Casimir inequalities for a spin-(½, ½, ½, 5/2, 1, 5/2) Heisenberg strip with six sites and one triangle per cell

Each cell n ∈ ℤ has spins aₙ, bₙ, cₙ, dₙ, fₙ and gₙ of lengths ½, ½, ½, 5/2, 1 and 5/2 (ħ = 1), and

H = Σₙ [aₙ·bₙ + bₙ·cₙ + aₙ·cₙ + bₙ·dₙ + gₙ·bₙ₊₁ + dₙ·fₙ + fₙ·gₙ].

Bound the ground-state energy per cell, e, in exact rationals by adding angular momenta.

Bounds and percentage ranges are rounded outwards (lower ends down, upper ends up), but a fraction's decimal after ≈ is rounded to the nearest. The gap and percentages come from the printed bounds.

Averaged over n, let x = ⟨aₙ·bₙ + bₙ·cₙ⟩/2, y = ⟨aₙ·cₙ⟩, z = ⟨bₙ·dₙ + gₙ·bₙ₊₁⟩/2 and u = ⟨dₙ·fₙ + fₙ·gₙ⟩/2, so that e = 2x + y + 2z + 2u. A block here is two groups of spins, with one coupling inside each and one between them. The pairs in a group of total length A add up to [A(A + 1) − Σs(s + 1)]/2, and groups of lengths A ≥ B have a scalar product in [−B(A + 1), AB]. A block's lowest level, averaged over its images under the lattice's symmetries, is a linear inequality on the means, and a linear program combines these.

Single bonds give x ≥ −3/4, y ≥ −3/4, z ≥ −7/4 and u ≥ −7/2, so e ≥ −3/2 − 3/4 − 7/2 − 7 = −51/4 = −12.75.

Blocks of three spins:
- (a₁ + b₁ + c₁)² ≥ 3/4 (spin ½ or more) puts its three pairs' sum at or above (3/4 − 3×3/4)/2, so 2x + y ≥ −3/4 (the last optimum had −9/4).
- b₂·(g₁ + d₂) ≥ −½×(5 + 1), so z ≥ −3/2 (was −7/4).
- f₁·(d₁ + g₁) ≥ −1×(5 + 1), so u ≥ −3 (was −7/2).
Then e = (2x + y) + 2z + 2u ≥ −3/4 − 3 − 6 = −39/4 = −9.75. An optimal point is x = 0, y = −3/4, z = −3/2, u = −3. Such blocks of four, five or six gain nothing in x, y, z and u alone.

All two-group blocks of up to six among seven consecutive spins (ordered a₁, b₁, c₁, d₁, f₁, g₁, a₂, …), with 18 unknowns, stay at −39/4.

From above, take products of blocks in which two groups at full length are coupled to their least total spin. The projection theorem gives the moments, and a bond between blocks has their product. Periods of 1 and 2 cells were searched.
- Single spins, repeated every cell: point a₁, c₁, d₁, g₁ up and b₁, f₁ down. Then x = −1/4, y = 1/4, z = −5/4 and u = −5/2, so e ≤ −31/4 = −7.75.
- Pairs, repeated every cell: couple a₁ with c₁ to a singlet, so that ⟨a₁·c₁⟩ = −3/4; point b₁, f₁ up and d₁, g₁ down. Then x = 0, y = −3/4, z = −5/4 and u = −5/2, so e ≤ −33/4 = −8.25.
- Up to five spins, repeated every cell: couple a₁ with c₁ to a singlet, so that ⟨a₁·c₁⟩ = −3/4; couple d₁ + g₁ (spin 5) with b₁ + f₁ (spin 3/2) to total spin 7/2, pointing up, so that, for example, ⟨b₁·d₁⟩ = −3/2, ⟨d₁·f₁⟩ = −3, ⟨dᶻ₁⟩ = 7/3, ⟨bᶻ₁⟩ = −7/18 and ⟨fᶻ₁⟩ = −7/9. Then x = 0, y = −3/4, z = (−3/2 − 49/54)/2 = −65/54 and u = −3, so e ≤ −989/108 ≈ −9.1574.

Numerically, locally translation-invariant density matrices on 7 spins certify e ≥ −9.708 (3 s for the best cluster tried), and a matrix-product state of bond dimension 32 certifies e ≤ −9.663 (0.9 s). The gap between the rational bounds −39/4 and −989/108 is 0.593, about 6.1% of |e| ≈ 9.663. By the numerical bounds, the rational lower bound's own error is 7 to 15% of that gap.

The matrix-product state has x = 0.000, y = −0.750, z = −1.476 and u = −2.981 (uncertified). Its excess over −39/4, which includes its own error, is the sum of each inequality's slack times its multiplier:

inequality | slack | multiplier | product
2x + y ≥ −3/4 | 0.000 | 1 | 0.000
z ≥ −3/2 | 0.024 | 2 | 0.048
u ≥ −3 | 0.019 | 2 | 0.038

These products, from the rounded means, add up to 0.086.